Exactly solvable pieces for the mixed-spin (1/2, 2) Heisenberg model on a 1/4-depleted body-centred cubic lattice

Spins 1/2 (A sites) and 2 (B sites) sit on an infinite body-centred cubic lattice with 1/4 of its sites removed. Its 3D cell has three sites (A, B1, B2), and B1(−1,0,0) is B1 shifted by (−1,0,0) cells. Each cell's eight bonds are equivalent, with J = 1: A–B1, A–B1(−1,0,0), A–B1(0,0,−1), A–B1(−1,0,−1), A–B2, A–B2(−1,0,0), A–B2(0,1,0), A–B2(−1,1,0).
H = Σ J Sᵢ·Sⱼ counts each bond once, with ħ = 1. Bound the ground-state energy per site, e.

Decimal bounds are rounded outwards (lower ones down, upper ones up). Gaps and percentages come from the printed numbers.

Let c be the mean of ⟨S·S⟩ over the bonds. There are 8/3 bonds per site, so e = (8/3)c. An operator inequality on a small piece, averaged over its symmetry copies, constrains c in any state. Minimizing e under such constraints gives a lower bound. A piece's sites are numbered as listed, and a sum of spins shares its letter with its quantum number.

Single bonds allow −3/2 ≤ c ≤ 1 for spins 1/2 and 2, so e ≥ −4, with the optimum c = −3/2.

Stars.
(a) On the eight-arm star {A, B1, B2, B1(−1,0,0), B1(0,0,−1), B2(−1,0,0), B2(0,1,0), B1(−1,0,−1), B2(−1,1,0)}, K = S₂+…+S₉ and T = S₁+K give S₁·K = (1/2)T(T+1) − (1/2)K(K+1) − 3/8, with minimum −17/2 at (K, T) = (16, 31/2) (next −8 at (15, 29/2), then −15/2 at (14, 27/2)). Its eight bonds give 8c ≥ −17/2, which the last optimum's −12 violates.
By (a), e = (1/3)(8c) ≥ −17/6, now at c = −17/16.

Complete multipartite pieces.
(b) On the complete bipartite graph of 2 + 4 sites {A, A(1,0,0), B1, B2, B1(0,0,−1), B2(0,1,0)}, K = S₁+S₂, L = S₃+S₄+S₅+S₆ and T = K+L give K·L = (1/2)T(T+1) − (1/2)L(L+1) − (1/2)K(K+1), with minimum −9 at (K, L, T) = (1, 8, 7) (next −8 at (1, 7, 6)). Its eight bonds give 8c ≥ −9, which the last optimum's −17/2 satisfies.
They gain nothing, as c = −17/16 still satisfies the one inequality kept for these pieces.

Trial states give upper bounds.
Put B1 and B2 down and A up in every cell. Then 8 of 8 bonds are antiparallel, so c = −1 and e ≤ −8/3 < −2.6666.
On each antiparallel bond, with i up and j down, now apply exp(−2iθ SˣᵢSʸⱼ), and write s = sin θ, u = cos θ. These gates commute, and a partner of spin S shortens a site's mean spin by u^(2S). Summing 2S over a site's partners gives m = 32 (A) and 4 (B1, B2). With g = uᵐ⁻¹, a gated bond's ⟨S·S⟩ is multiplied by gᵢgⱼ + s(gᵢ + gⱼ):
  c = −u³⁴ − su³ − su³¹
At s = 0.06, c ≈ −1.05695 and e ≤ −2.8185.

Each row keeps the pieces above it, except in the last column. Gaps run from the exact fractions above to the −2.8185 of the gated state, relative to its magnitude.
pieces added | inequalities kept for these pieces (the strongest for each left side) | e ≥ | gap | e ≥ from these and single bonds
single bonds | 2 | −4.0000 | 42% | −4.0000
stars | 1 | −2.8334 | 0.53% | −2.8334
complete multipartite pieces | 1 | −2.8334 | 0.53% | −3.0000
The last column also rests on:
  for complete multipartite pieces, e = (1/3)(8c) ≥ −3

So −2.8334 ≤ e ≤ −2.8185.